The first electron miniband of a nonpolar ZnO/MgZnO superlattice with three layers in 4.8 nm

At zero in-plane momentum, an electron's envelope u(z) has H = −(d/dz) p (d/dz) + V, with p = (38.1/m) meV nm² for a relative mass m. These model layers repeat without end:

layer | material | d (nm) | V (meV) | m
1 | Mg0.3Zn0.7O | 1 | 420 | 0.3
2 | ZnO | 3 | 0 | 0.24
3 | Mg0.1Zn0.9O | 0.8 | 140 | 0.26

Enclose miniband 1 for all Bloch vectors, in meV.

All bounds are rounded outwards (lower ones down, upper ones up). Widths, gaps and percentages come from the printed bounds.

A free (Neumann) cut lets u jump, so it can only lower the levels. A hard (Dirichlet) one forces u = 0, and can only raise them. Neither leaves any dependence on the Bloch vector. Cutting all three interfaces leaves boxes with levels V + p(jπ/d)², from j = 0 if free and j = 1 if hard. Here p ≈ 127.0, 158.8, 146.54 and pπ²/d² ≈ 1253, 174.1, 2260. Rounded outwards, the free levels start 0, 140 and the hard ones 175, 697.

Each level is certified by a count. A layer's solution with end values u and w gives ⟨H − E⟩ = a(u² + w²) − 2buw, where q = √(|E − V|/p), a = pq cot qd and b = pq/sin qd (hyperbolic if E < V). Adding these forms gives an exact Schur complement, a cyclic matrix in which neighbouring interfaces couple by −b (the last by +b if u is antiperiodic). So the levels below E number Σ ⌊qd/π⌋, over layers with E > V, plus that matrix's negative pivots (Wittrick–Williams).

By Floquet theory the bottom of miniband 1 is the first periodic level. At E = 61.9, with p and q unrounded in the later columns:

layer | E − V | q | qd | a | b
1 | −358.1 | 1.6792 | 1.679 | 228.63 | 82.42
2 | 61.9 | 0.6244 | 1.873 | −30.94 | 103.84
3 | −78.1 | 0.7300 | 0.584 | 203.54 | 173.16

From the interface before layer 1, the diagonal is 432.17, 197.69, 172.60 and the corner entry −173.16. These rounded entries have pivots 432, 182, 0.28, of the same signs as the exact ones, so the count is 0 + 0 = 0 and the bottom is above 61.9.

The top of miniband 1 is the first antiperiodic level. At E = 77.9:

layer | E − V | q | qd | a | b
1 | −342.1 | 1.6412 | 1.641 | 224.70 | 83.91
2 | 77.9 | 0.7005 | 2.102 | −65.26 | 128.94
3 | −62.1 | 0.6510 | 0.521 | 199.44 | 175.15

From the interface before layer 1, the diagonal is 424.14, 159.44, 134.18 and the corner entry 175.15. These rounded entries have pivots 424, 143, −0.39, of the same signs as the exact ones, so the count is 0 + 1 = 1 and the top is below 77.9.

Bisecting on the same count gives the levels for each choice of cut:

cut at | bottom ≥ | top ≤ | excess over the last row's width | time
every interface | 0 | 175 | 1001% | –
middle of layer 1 only | 60.8 | 78.9 | 14% | 50 ms on average
middle of layer 2 only | 58 | 216 | 894% | –
middle of layer 3 only | 44.9 | 93.2 | 204% | –
no cut | 61.94 | 77.84 | – | 31 ms

The free cut in layer 1 loses about 1.1 at the bottom. Adding γu² just after it and subtracting γu² just before it changes nothing in the uncut crystal, but makes the bound 61.67 at γ = 25, 61.94 at γ = 50 and 60.52 at γ = 100 meV nm. These γ are chosen from the uncut crystal's edge state, as about half, once and twice its p(du/dz)/u ≈ 50.0 there.

With no cut, the bottom is also at most 61.95 and the top at least 77.83, so the width lies in [15.88, 15.90]. Miniband 2 starts in [227.22, 227.23], so the gap above lies in [149.38, 149.40].